A donor in a square quantum well in a strong magnetic field

A unit charge sits at the origin, and the electron is kept to −0.5 < z < 0.5 by hard walls, with no image forces. In effective atomic units the nonrelativistic electron has H = ½(p + A)² − 25 − 1/r, with A = 25(−y, x, 0), so B = 50, and the lowest Landau level is at 0. In the 3D continuum, enclose E, the lowest level with L_z = −1.

Bounds, including those on constants and percentages, are rounded outwards (lower ones down, upper ones up), as are the least and greatest depths. Gaps and percentages come from the printed numbers.

Binding is measured from the empty well's lowest level, ½π² ≈ 4.93480.

The Landau level n costs 50n. Let Vₙ(z) be the attraction's element between levels 0 and n. A unit charge at the origin has V₀ = 5·[(1 − 2ζ²)g + 2ζ]/2, with ζ = 5·|z| and g = √π exp(ζ²) erfc ζ. That peaks at ½√(25π) ≤ 4.44, where (Vₙ/V₀)² = 1/8, 3/64 and 25/1024 for n = 1, 2, 3, and falls as 1/|z| − 0.04/|z|³. On n ≥ 1, a computed matrix norm gives 1/r ≤ 0.73n√B, so the attraction and E use at most 0.73/√50 + 4.9349/50 ≤ 0.21 of those levels' cost. Completing the square on them puts E between the lowest levels of the 1D wells V₀ and
  W = V₀ + Y/0.79,  Y = Σ Vₙχₙ over all n ≥ 1.
Freezing z gives χₙ = Vₙ/(50n), and Schur's test allows the smoothed χₙ = (50n + ½p_z²)⁻¹Vₙ, taken on the whole line. The table's Y is summed from unrounded Vₙ.
z | axial attraction | V₀ | V₁ | V₂ | frozen Y | smoothed Y
0 | ∞ | 4.43 | 1.57 | 0.96 | 0.066 | 0.048
0.075 | 13.3 | 4.06 | 1.23 | 0.66 | 0.037 | 0.032
0.15 | 6.67 | 3.47 | 0.819 | 0.36 | 0.015 | 0.015
0.3 | 3.33 | 2.51 | 0.351 | 0.10 | 0.0026 | 0.0032

The nodes of u″ = −q²u, q² = 2(depth + ε), count the levels below ε. Take ε = 1.25 with the frozen W's greatest depth in each step, and ε = 1.54 with V₀'s least. Start from u′(0) = 0, by symmetry, and carry q and u′/u unrounded.
z | greatest | q | final u′/u | least | q | final u′/u
0 to 0.04 | 4.52 | 3.40 | −0.464 | 4.29 | 3.41 | −0.469
0.04 to 0.07 | 4.37 | 3.35 | −0.814 | 4.09 | 3.36 | −0.820
0.07 to 0.09 | 4.15 | 3.29 | −1.05 | 3.94 | 3.31 | −1.06
0.09 to 0.12 | 3.99 | 3.24 | −1.41 | 3.7 | 3.24 | −1.42
0.12 to 0.14 | 3.74 | 3.16 | −1.65 | 3.54 | 3.19 | −1.67
0.14 to 0.17 | 3.58 | 3.11 | −2.05 | 3.31 | 3.11 | −2.06
0.17 to 0.2 | 3.34 | 3.03 | −2.47 | 3.1 | 3.05 | −2.50
0.2 to 0.24 | 3.12 | 2.96 | −3.14 | 2.84 | 2.96 | −3.17
0.24 to 0.28 | 2.86 | 2.87 | −3.97 | 2.61 | 2.88 | −4.01
0.28 to 0.35 | 2.63 | 2.79 | −6.29 | 2.27 | 2.76 | −6.36
0.35 to 0.5 | 2.29 | 2.66 | −2290 | 1.75 | 2.57 | 1800 (after a node)
With 0 and 1 nodes in z > 0, 1.25 ≤ E ≤ 1.54.

With fine steps, and χ₁ to χ_N smoothed and used in the trial f(z)(|0⟩ + Σχₙ|n⟩):
N | lower | upper | gap/binding | seconds
0 | 1.369 | 1.403 | 0.96% | 0.1
1 | 1.373 | 1.386 | 0.37% | 0.1
3 | 1.3743 | 1.3818 | 0.21% | 0.1
10 | 1.3744 | 1.3812 | 0.19% | 0.1
40 | 1.3744 | 1.3811 | 0.19% | 0.1
Relative gaps use the electron's binding energy at the best upper bound, 3.5537. The adiabatic approximation, which keeps V₀ alone, has its level between 1.4023 and 1.4025. So the fine steps account for a gap of at most 0.0057%, and that approximation misses between 0.59% and 0.80% of the binding.

The adiabatic state has ⟨V₀⟩ ≈ 3.54 and √⟨z²⟩ ≈ 0.177 (uncertified), and rms distance from the axis √(4/50) ≈ 0.283.

Varying the lower wall's z at fixed width:
lower wall's z | lower | upper
0 | 3.0145 | 3.0163
−0.125 | 2.5226 | 2.5260
−0.25 | 1.9658 | 1.9709
−0.375 | 1.5337 | 1.5400
−0.5 | 1.3744 | 1.3811